A lower bound worked in full for H₂NBO, (4e, 4o)

The model geometry is planar C2v, with these bond lengths in Å: B–O 1.21; B–N 1.39; each N–H 1.01. Angles: O–B–N 180°, H1–N–B 122°. H is the Coulomb Hamiltonian of 4 electrons in the 4 natural orbitals of a ¹A₁ CASSCF/def2-SVP solution, with 9 inner orbitals (7 a₁, 1 b₁, 1 b₂) kept full.

Orbitals (C2v labels; main atomic weights):
1 (b₁): π(B–O); O 2p 80%, B 2p 17%
2 (b₂): in-plane π(B–O); O 2p 75%, B 2p 23%
3 (b₂): in-plane π*(B–O); B 2p 63%, O 2p 21%, non-valence 14%
4 (b₁): π*(B–O, B–N); B 2p 57%, O 2p 16%, non-valence 21%

With E_pq = Σ_σ a†_pσ a_qσ, and leaving out the constant energy of the nuclei and inner orbitals, H = Σ h_pq E_pq + ½ Σ (pq|rs)(E_pq E_rs − δ_qr E_ps). The integrals below, rounded to whole millihartrees (mEh), define this finite model, whose lower bounds say nothing about the continuum. Those not related to them by permutation symmetry are zero.
h₁₁ = −2274, h₂₂ = −2247, h₃₃ = −1504, h₄₄ = −1405, h₁₄ = 469, h₂₃ = 478
(11|11) = 652, (22|22) = 624, (33|33) = 561, (44|44) = 554, (11|22) = 581, (11|33) = 532, (11|44) = 573, (22|33) = 567, (22|44) = 524, (33|44) = 513
(12|12) = 28, (13|13) = 16, (14|14) = 163, (23|23) = 168, (24|24) = 15, (34|34) = 22
(11|14) = −179, (11|23) = −159, (12|13) = −12, (12|24) = −9, (12|34) = 21, (13|24) = 16, (13|34) = −7, (14|22) = −146, (14|23) = 133, (14|33) = −116, (14|44) = −129, (22|23) = −166, (23|33) = −124, (23|44) = −113, (24|34) = −5

Enclose its lowest singlet energy E by a trial state and a certificate short enough to check.

Energy bounds are rounded outwards (lower ones down, upper ones up), and floors on eigenvalues and the certificate's constant are rounded down. Gaps come from the printed energies.

The determinant Φ with occupations |2200⟩ has E₀ = 2h₁₁ + 2h₂₂ + (11|11) + (22|22) + 4(11|22) − 2(12|12) = −5498. These orthogonal functions have its spin:
E₃₂E₄₁Φ, with squared norm 4 and coupling to Φ −2(13|24) + 4(14|23) = 500
E₃₂²Φ/2, with coupling to Φ (23|23) = 168, lies −2h₂₂ + 2h₃₃ − (22|22) + (33|33) − 4(11|22) + 4(11|33) + 2(12|12) − 2(13|13) = 1251 above it
E₄₁²Φ/2, with coupling to Φ (14|14) = 163
E₃₁²E₄₂²Φ/4, with coupling to Φ 0
On Φ and these, H − E₀ has the lower triangle [0; 500, 6594; 168, 490, 1251; 163, 490, 0, 1438; 0, 500, 163, 168, 2803]. The coefficients 1, −0.06, −0.11, −0.09, 0.02 give E ≤ −5498 − 65.4175/1.035 ≤ −5561.20. Full CI, which is numerically exact, gives E ≤ −5562.936, so the correlation energy E₀ − E is 64.936 mEh.

On 4 electrons, H is a sum over pairs of K = (h + h′)/3 + v, where h and h′ act on the pair's two electrons and v is their repulsion. A singlet has on average 3 singlet and 3 triplet pairs. Each costs at least K's lowest eigenvalue for its spin (the D condition). The normalized pair 11 has 2×(−2274)/3 + 652 = −864.0, and 12 has (−2274 − 2247)/3 + 581 ± 28. Here are K's blocks, as rounded lower triangles, each with a floor on its eigenvalues that was proved by exact elimination.
Singlet 11, 14, 22, 23, 33, 44: [−864.0; −32.1, −490.3; 28.0, −12.7, −874.0; −17.0, 37.0, −9.4, −515.3; 16.0, −9.9, 168.0, 50.0, −441.7; 163.0, 38.7, 15.0, −7.1, 22.0, −382.7] ≥ −944.4
Singlet 12, 13, 24, 34: [−898.0; −11.7, −711.3; 1.3, 154.0, −678.3; 149.0, 33.3, 41.3, −434.7] ≥ −943.7
Triplet 12, 13, 24, 34: [−954.0; 12.3, −743.3; −19.3, −112.0, −708.3; −117.0, −47.3, 51.3, −478.7] ≥ −981.5
Triplet 14, 23: [−816.3; 5.0, −851.3] ≥ −852.1
So E ≥ −3×944.4 − 3×981.5 = −5777.7, a gap of 331% of the correlation energy.

Holes give the Q condition. The full shell has the Fock elements F₁₁ = −2274 + 652 + 2×581 − 28 + 2×532 − 16 + 2×573 − 163 = 1543, F₂₂ = −2247 + 624 + 2×581 − 28 + 2×567 − 168 + 2×524 − 15 = 1510, F₃₃ = −1504 + 561 + 2×532 − 16 + 2×567 − 168 + 2×513 − 22 = 2075, F₄₄ = −1405 + 554 + 2×573 − 163 + 2×524 − 15 + 2×513 − 22 = 2169, F₁₄ = −347 and F₂₃ = −339, and the energy tr(h + F) = −133. Its 4 holes have −F for h and the same repulsion, and form 3 singlet and 3 triplet pairs.
Singlet 11, 14, 22, 23, 33, 44: [−376.7; −89.6, −501.3; 28.0, −12.7, −382.7; −17.0, 37.0, −75.0, −460.0; 16.0, −9.9, 168.0, −15.6, −822.3; 163.0, −18.9, 15.0, −7.1, 22.0, −892.0] ≥ −942.6
Singlet 12, 13, 24, 34: [−408.7; −58.0, −658.0; −39.3, 154.0, −687.3; 149.0, −7.3, −5.0, −879.7] ≥ −923.3
Triplet 12, 13, 24, 34: [−464.7; −34.0, −690.0; 21.3, −112.0, −717.3; −117.0, −6.7, 5.0, −923.7] ≥ −952.7
Triplet 14, 23: [−827.3; 5.0, −796.0] ≥ −828.2
So E ≥ −133 − 3×942.6 − 3×952.7 = −5818.9, a gap of 394%.

Subtracting squares first does better. Let γ_pq = ⟨E_pq⟩ and Γ_pq,rs = Σ_στ ⟨a†_pσ a†_qτ a_sτ a_rσ⟩ = Γ_qp,sr = Γ_rs,pq in a real state, so that ⟨H⟩ = Σ h_pq γ_pq + ½ Σ (pr|qs) Γ_pq,rs. ‖B‖² is ⟨B†B⟩ summed over any spin components, P†_pq = a†_p↑a†_q↓ + a†_q↑a†_p↓ (one term if p = q), and σ_pq = a†_p σ a_q with Pauli's matrices.
s₁ = ‖E₁₄ + 0.88E₂₃ + 0.24E₃₂ + 0.22E₄₁‖² = 0.0484γ₁₁ + 0.0576γ₂₂ + 0.7744γ₃₃ + γ₄₄ + 1.0484Γ₁₄,₄₁ + 0.832Γ₂₃,₃₂ + 0.44Γ₁₁,₄₄ + 0.8672Γ₁₂,₄₃ + 1.8656Γ₁₃,₄₂ + 0.4224Γ₂₂,₃₃
s₂ = ‖P†₂₂ + 0.33P†₁₁ + 0.15P†₃₃ + 0.07P†₄₄‖² = 1.1363 − 0.1089γ₁₁ − γ₂₂ − 0.0225γ₃₃ − 0.0049γ₄₄ + 0.05445Γ₁₁,₁₁ + 0.5Γ₂₂,₂₂ + 0.01125Γ₃₃,₃₃ + 0.00245Γ₄₄,₄₄ + 0.33Γ₁₁,₂₂ + 0.0495Γ₁₁,₃₃ + 0.0231Γ₁₁,₄₄ + 0.15Γ₂₂,₃₃ + 0.07Γ₂₂,₄₄ + 0.0105Γ₃₃,₄₄
s₃ = ‖E₃₄ + 0.94E₂₁ − 0.47E₂₄ − 0.36E₁₃‖² = 0.8836γ₁₁ + 0.1296γ₃₃ + 1.2209γ₄₄ − 0.8836γ₁₄ + 0.8836Γ₁₂,₂₁ + 0.1296Γ₁₃,₃₁ + 0.2209Γ₂₄,₄₂ + Γ₃₄,₄₃ − 0.6768Γ₁₁,₂₃ − 0.8836Γ₁₂,₂₄ + 1.88Γ₁₃,₂₄ + 0.3384Γ₁₄,₃₂ − 0.72Γ₁₄,₃₃ − 0.94Γ₂₄,₄₃
s₄ = ‖P†₁₁ − 0.37P†₁₄ + 0.09P†₄₄‖² = 1.2819 − 1.1369γ₁₁ − 0.145γ₄₄ + 0.8066γ₁₄ + 0.5Γ₁₁,₁₁ + 0.1369Γ₁₄,₁₄ + 0.1369Γ₁₄,₄₁ + 0.00405Γ₄₄,₄₄ − 0.74Γ₁₁,₁₄ + 0.09Γ₁₁,₄₄ − 0.0666Γ₁₄,₄₄
s₅ = ‖E₁₃ − 0.93E₄₃ − 0.82E₁₂ + 0.41E₂₄‖² = 0.6724γ₂₂ + 1.8649γ₃₃ + 0.1681γ₄₄ − 1.64γ₂₃ + 0.6724Γ₁₂,₂₁ + Γ₁₃,₃₁ + 0.1681Γ₂₄,₄₂ + 0.8649Γ₃₄,₄₃ − 1.64Γ₁₂,₃₁ + 1.5252Γ₁₃,₂₄ − 1.86Γ₁₃,₃₄ − 0.6724Γ₁₄,₂₂ + 0.82Γ₁₄,₃₂ − 0.7626Γ₂₃,₄₄
s₆ = ‖σ₂₃ + 0.79σ₁₄ − 0.15σ₃₂ − 0.11σ₄₁‖² = 0.0363γ₁₁ + 0.0675γ₂₂ + 3γ₃₃ + 1.8723γ₄₄ − 1.2724Γ₁₄,₁₄ − 0.6362Γ₁₄,₄₁ − 2.045Γ₂₃,₂₃ − 1.0225Γ₂₃,₃₂ + 0.5214Γ₁₁,₄₄ + 0.914Γ₁₂,₃₄ + 0.457Γ₁₂,₄₃ − 3.226Γ₁₃,₂₄ − 1.613Γ₁₃,₄₂ + 0.9Γ₂₂,₃₃
s₇ = ‖E₂₄ + 0.4E₂₁ + 0.13E₃₄ + 0.08E₁₃‖² = 0.16γ₁₁ + 0.0064γ₃₃ + 1.0169γ₄₄ + 0.8γ₁₄ + 0.16Γ₁₂,₂₁ + 0.0064Γ₁₃,₃₁ + Γ₂₄,₄₂ + 0.0169Γ₃₄,₄₃ + 0.064Γ₁₁,₂₃ + 0.8Γ₁₂,₂₄ + 0.104Γ₁₃,₂₄ + 0.16Γ₁₄,₃₂ + 0.0208Γ₁₄,₃₃ + 0.26Γ₂₄,₄₃
s₈ = ‖E₂₃ − 0.89E₁₄ + 0.03E₄₁ + 0.01E₃₂‖² = 0.0009γ₁₁ + 0.0001γ₂₂ + γ₃₃ + 0.7921γ₄₄ + 0.793Γ₁₄,₄₁ + 1.0001Γ₂₃,₃₂ − 0.0534Γ₁₁,₄₄ + 0.0422Γ₁₂,₄₃ − 1.7794Γ₁₃,₄₂ + 0.02Γ₂₂,₃₃
s₉ = ‖E₁₃ + 0.77E₁₂ + 0.34E₄₃ − 0.13E₂₄‖² = 0.5929γ₂₂ + 1.1156γ₃₃ + 0.0169γ₄₄ + 1.54γ₂₃ + 0.5929Γ₁₂,₂₁ + Γ₁₃,₃₁ + 0.0169Γ₂₄,₄₂ + 0.1156Γ₃₄,₄₃ + 1.54Γ₁₂,₃₁ + 0.5236Γ₁₃,₂₄ + 0.68Γ₁₃,₃₄ − 0.2002Γ₁₄,₂₂ − 0.26Γ₁₄,₃₂ − 0.0884Γ₂₃,₄₄

In ⟨H⟩ − 263s₁ − 79s₂ − 42s₃ − 93.2s₄ − 26s₅ − 26.3s₆ − 23s₇ − 61.1s₈ − 7s₉, these coefficients change:
constant: −1.1363×79 − 1.2819×93.2 ≥ −209.25
γ₁₁: −2274 − 0.0484×263 + 0.1089×79 − 0.8836×42 + 1.1369×93.2 − 0.0363×26.3 − 0.16×23 − 0.0009×61.1 ≈ −2213.97
γ₂₂: −2247 − 0.0576×263 + 79 − 0.6724×26 − 0.0675×26.3 − 0.0001×61.1 − 0.5929×7 ≈ −2206.56
γ₃₃: −1504 − 0.7744×263 + 0.0225×79 − 0.1296×42 − 1.8649×26 − 3×26.3 − 0.0064×23 − 61.1 − 1.1156×7 ≈ −1907.78
γ₄₄: −1405 − 263 + 0.0049×79 − 1.2209×42 + 0.145×93.2 − 0.1681×26 − 1.8723×26.3 − 1.0169×23 − 0.7921×61.1 − 0.0169×7 ≈ −1830.89
γ₁₄: 938 + 0.8836×42 − 0.8066×93.2 − 0.8×23 ≈ 881.54
γ₂₃: 956 + 1.64×26 − 1.54×7 = 987.86
Γ₁₁,₁₁: 326 − 0.05445×79 − 0.5×93.2 ≈ 275.1
Γ₁₂,₂₁: 28 − 0.8836×42 − 0.6724×26 − 0.16×23 − 0.5929×7 ≈ −34.42
Γ₁₃,₃₁: 16 − 0.1296×42 − 26 − 0.0064×23 − 7 ≈ −22.59
Γ₁₄,₁₄: 573 − 0.1369×93.2 + 1.2724×26.3 ≈ 593.71
Γ₁₄,₄₁: 163 − 1.0484×263 − 0.1369×93.2 + 0.6362×26.3 − 0.793×61.1 ≈ −157.21
Γ₂₂,₂₂: 312 − 0.5×79 = 272.5
Γ₂₃,₂₃: 567 + 2.045×26.3 ≈ 620.78
Γ₂₃,₃₂: 168 − 0.832×263 + 1.0225×26.3 − 1.0001×61.1 ≈ −85.03
Γ₂₄,₄₂: 15 − 0.2209×42 − 0.1681×26 − 23 − 0.0169×7 ≈ −21.77
Γ₃₃,₃₃: 280.5 − 0.01125×79 ≈ 279.61
Γ₃₄,₄₃: 22 − 42 − 0.8649×26 − 0.0169×23 − 0.1156×7 ≈ −43.69
Γ₄₄,₄₄: 277 − 0.00245×79 − 0.00405×93.2 ≈ 276.43
Γ₁₁,₁₄: −358 + 0.74×93.2 ≈ −289.03
Γ₁₁,₂₂: 28 − 0.33×79 = 1.93
Γ₁₁,₂₃: −24 + 0.6768×42 − 0.064×23 ≈ 2.95
Γ₁₁,₃₃: 16 − 0.0495×79 ≈ 12.09
Γ₁₁,₄₄: 163 − 0.44×263 − 0.0231×79 − 0.09×93.2 − 0.5214×26.3 + 0.0534×61.1 ≈ 26.62
Γ₁₂,₂₄: −18 + 0.8836×42 − 0.8×23 ≈ 0.71
Γ₁₂,₃₁: −24 + 1.64×26 − 1.54×7 = 7.86
Γ₁₂,₃₄: 32 − 0.914×26.3 ≈ 7.96
Γ₁₂,₄₃: 266 − 0.8672×263 − 0.457×26.3 − 0.0422×61.1 ≈ 23.33
Γ₁₃,₂₄: 42 − 1.88×42 − 1.5252×26 + 3.226×26.3 − 0.104×23 − 0.5236×7 ≈ 2.17
Γ₁₃,₃₄: −14 + 1.86×26 − 0.68×7 = 29.6
Γ₁₃,₄₂: 266 − 1.8656×263 + 1.613×26.3 + 1.7794×61.1 ≈ −73.51
Γ₁₄,₂₂: −18 + 0.6724×26 + 0.2002×7 ≈ 0.88
Γ₁₄,₃₂: 32 − 0.3384×42 − 0.82×26 − 0.16×23 + 0.26×7 ≈ −5.39
Γ₁₄,₃₃: −14 + 0.72×42 − 0.0208×23 ≈ 15.76
Γ₁₄,₄₄: −258 + 0.0666×93.2 ≈ −251.79
Γ₂₂,₃₃: 168 − 0.4224×263 − 0.15×79 − 0.9×26.3 − 0.02×61.1 ≈ 20.17
Γ₂₂,₄₄: 15 − 0.07×79 = 9.47
Γ₂₃,₄₄: −10 + 0.7626×26 + 0.0884×7 ≈ 10.45
Γ₂₄,₄₃: −10 + 0.94×42 − 0.26×23 = 23.5
Γ₃₃,₄₄: 22 − 0.0105×79 ≈ 21.17
Sharing each, unrounded, among its equal moments gives new integrals, and a new K.
Singlet 11, 14, 22, 23, 33, 44: [−925.78; 3.40, −911.79; 1.93, 0.62, −926.04; 2.09, 18.30, −1.92, −835.69; 12.09, 11.15, 20.17, 57.48, −712.63; 26.62, 29.74, 9.47, 7.39, 21.17, −667.74] ≥ −929.00
Singlet 12, 13, 24, 34: [−926.93; 9.57, −864.51; 1.28, −35.67, −843.59; 15.65, 45.72, 63.39, −776.91] ≥ −929.02
Triplet 12, 13, 24, 34: [−858.09; 1.71, −819.32; −0.57, 37.84, −800.05; −7.68, −16.12, 39.89, −689.54] ≥ −858.48
Triplet 14, 23: [−597.37; 23.70, −665.63] ≥ −673.06
So E ≥ −209.25 − 3×929.02 − 3×858.48 = −5571.75, a gap of 14%, and with the short trial state −5571.75 ≤ E ≤ −5561.20.

What each square buys, with the weights optimized afresh each time:
square | E ≥ with those up to it | E ≥ with all but it
s₁ | −5655.1 | −5739.2
s₂ | −5648.6 | −5620.6
s₃ | −5619.2 | −5627.7
s₄ | −5593.8 | −5609.9
s₅ | −5581.2 | −5592.1
s₆ | −5576.7 | −5580.5
s₇ | −5574.1 | −5575.7
s₈ | −5573.6 | −5573.9
s₉ | −5571.4 | −5573.6

A semidefinite program over all squares of aa, a†a† and a†a (DQG) certifies −5564.306 (a gap of 2.1%, in 0.03 s). Adding T1 and T2′, the sums of two squares of cubic operators whose three-electron terms cancel, gives −5563.252 (a gap of 0.49%, in 0.08 s).